Relaxation rate of a birth–death process with pairwise autocatalysis

A count n = 0, 1, 2, … rises by one at rate b(n) = 3 + n + 0.1n(n − 1) (inflow + division + pairwise autocatalysis) and falls by one at rate d(n) = 0.1n(n − 1)(n − 2) + 40n/(n² + 36) (three-body loss + substrate-inhibited removal). Bound the generator's gap Δ, with no cut-off on n.

Bounds are rounded outwards (lower ones down, upper ones up), and the constant B in Hardy's inequality is rounded up. Percentages come from the printed bounds.

For any observable f, the differences f(n+1) − f(n) decay under a tridiagonal matrix whose row n is −d(n), a(n) = b(n) + d(n+1), −b(n+1). Constants drop out, so its lowest level is Δ. A positive trial vector with successive ratios v(n) gives Chen's Barta-type bound Δ ≥ inf κ(n), κ = a(n) − d(n)/v(n−1) − b(n+1)v(n).
With v = 1, κ = (3n⁶ + n⁵ + 199n⁴ − 169n³ + 2506n² − 7780n + 1080)/[10(n² + 36)(n² + 2n + 37)], and runs 3/37, −52/185, −2/15, 0.610, 2.00, 4.05, …. Its least value is at n = 1, and gives no bound.

From π(n+1)/π(n) = b(n)/d(n+1), the equilibrium π runs 0.020, 0.057, 0.113, 0.180, 0.217, 0.192, 0.125, 0.062, 0.024, 0.0074, …, with median 4. Hardy's inequality gives Δ ≥ 1/(4B), where B is the largest product of a tail's probability and the resistance Σ1/(πb) between it and the median. From the unrounded π, the largest on each side are 0.0770 × 6.96 for n ≤ 1 and 0.221 × 1.08 for n ≥ 6. So Δ ≥ 1/(4 × 0.536) ≥ 0.466.

To force κ ≥ x, take p(n) = b(n+1)v(n) from the pivots p(n) = a(n) − x − b(n)d(n)/p(n−1):
n | b | d | a | p at x = 1.45, rounded down | at 1.47, up
0 | 3 | 0 | 151/37 | 2.63 | 2.62
1 | 4 | 40/37 | 6 | 2.9 | 2.88
2 | 5.2 | 2 | 127/15 | 3.43 | 3.39
3 | 6.6 | 49/15 | 157/13 | 4.34 | 4.25
4 | 8.2 | 356/65 | 5331/305 | 5.68 | 5.45
5 | 10 | 566/61 | 76/3 | 7.54 | 6.84
6 | 12 | 46/3 | 617/17 | 10.4 | 7.93
7 | 14.2 | 413/17 | 51 | 16.3 | 6.03
8 | 16.6 | 36.8 | 911/13 | 31.1 | −32.6
9 | 19.2 | 3476/65 | 8002/85 | – | –
As p(8) ≥ b(9), continue with v = 1. Then κ(9 + j) − 1.45 ≥ (6j⁶ + 326j⁵ + 7749j⁴ + 101988j³ + 776607j² + 3205612j + 5478264)/[20(j² + 20j + 136)(j² + 18j + 117)] ≥ 0, so Δ ≥ 1.45. The pivot −32.6 shows that a finite block has a level at or below 1.47, so Δ ≤ 1.47.

The same two tests, with x optimized:
pivots kept | tail v | Δ ≥ | Δ ≤ | width over the best upper bound | seconds
2 | 1 | none | 2.76 | – | 0.2
4 | 1 | 0.256 | 1.82 | 107% | 0.2
6 | 1 | 1.28 | 1.538 | 18% | 0.2
7 | 1 | 1.419 | 1.490 | 4.9% | 0.3
9 | 1 | 1.4593 | 1.4634 | 0.28% | 0.2
11 | 1 | 1.46090 | 1.46105 | 0.010% | 0.2
13 | 1 | 1.46094 | 1.46096 | 0.0014% | 0.2

So 1.46094 ≤ Δ ≤ 1.46096, a width of 0.0014% of the upper bound. Hardy reaches 32% of that bound. The test function n has ⟨b⟩/Var n ≈ 8.74/3.36, about 1.78 times that bound (uncertified).